Three proposed lower bounds for 3 spin-polarized electrons in a 3D trap

In the 3D continuum and in oscillator units, 3 spin-polarized electrons have H = Σ (pᵢ² + rᵢ²)/2 + Σ 3/rᵢⱼ, with three pairs. E is the lowest energy.
Test these claims.
(a) Use 1/r ≥ 3/(2·2.7) − r²/(2·2.7³) and Σ rᵢⱼ² ≤ 3Σ rᵢ², then fill the softened oscillator: E ≥ (13/2)·√(1 − 9/2.7³) + 13.5/2.7.
(b) The ground state without repulsion, at 13/2, has a mean rᵢⱼ² of 5. By Jensen's inequality E ≥ 13/2 + 9/√5.
(c) The oscillator shells give at least 13/2, and by convexity the classical potential energy is at least 13.5/9^(1/3), so E ≥ 13/2 + 13.5/9^(1/3).

Final and intermediate bounds are rounded outwards (lower ones down, upper ones up) unless marked otherwise, with their coefficients rounded in the safe direction. Gaps come from the printed bounds.

1. A determinant. Fill the unit oscillator's orbitals, labelled by Cartesian quanta: (0,0,0) (1,0,0) (0,1,0) for all spins parallel. The pair distribution follows from the form factors ⟨a|e^(ik·r)|b⟩, quoted without e^(−x/2), where x = k²/2. Each mode contributes the Laguerre polynomial Lₙ(y) on the diagonal, and the squared modulus (m!/n!)y^(n−m)[Lₘ^(n−m)(y)]² between m < n quanta, with y half the square of that component of k. The squared form factors between different orbitals average to x/3 for (0,0,0)(1,0,0), (0,0,0)(0,1,0); x²/15 for (1,0,0)(0,1,0).
Averaged over directions, the square of the diagonal form factors' sum is 9 − 4x + 8x²/15.
Exchange removes the sum of all squared moduli, 3 + 8x²/15.
Halving the rest, Σ⟨e^(ik·rᵢⱼ)⟩ = (3 − 2x)e^(−x). By Fourier transformation, xʲe^(−x) adds to ⟨rˢ⟩ the Gaussian's value times (−s/2)(1 − s/2)…(j − 1 − s/2).
In Σ⟨1/rᵢⱼ⟩ the powers of x count as 1, 1/2 times √(2/π), which gives (3 − 1)·√(2/π) ≤ 1.5958.
No particle can lose a quantum, so the centre of mass is in its ground state, and the relative motion has the oscillator energy 2 + 3 = 5, half of it kinetic.

2. The upper bound. Stretching only the relative coordinates by t gives ⟨H⟩ ≤ 3/2 + 5/(2t²) + 5t²/2 + 4.7874/t. At t = 1.21, E ≤ 10.825.

3. A bound that holds. 1/r is convex in r², so 1/r ≥ 3/(2d) − r²/(2d³) for any d > 0, which leaves a solvable oscillator. The sum of rᵢⱼ² is the particle number times the sum of squared distances from the centre of mass, so only the relative modes soften, to a frequency Ω. Here Ω² = 1 − 9/d³ and the constant is 13.5/d. Filling shells, the relative modes give at least 5Ω. At and near the optimized d:
d = 2.4: Ω = √(1 − 9/2.4³) ≥ 0.5907 and E ≥ 3/2 + 5·0.5907 + 13.5/2.4 ≥ 10.078
d = 2.64: Ω = √(1 − 9/2.64³) ≥ 0.7147 and E ≥ 3/2 + 5·0.7147 + 13.5/2.64 ≥ 10.187
d = 3.3: Ω = √(1 − 9/3.3³) ≥ 0.8657 and E ≥ 3/2 + 5·0.8657 + 13.5/3.3 ≥ 9.919

4. The claims.
(a) comes to 9.788 (rounded down), and is sound. It softens the centre of mass too, which step 3 avoids.
(b) comes to about 10.525, which the bounds here don't decide. The argument fails. Jensen's inequality needs the mean rᵢⱼ² of the interacting state, which is free to expand.
(c) comes to 12.990 (rounded down), and is false: the trial state lies at least 2.165 below it. Both numbers use the whole trap.

Result: 10.187 ≤ E ≤ 10.825. Relative to the trial energy's rise above the free level, 10.825 − 13/2 = 4.325, the gaps are 14.8% (tangent) and 24.0% (claim (a)).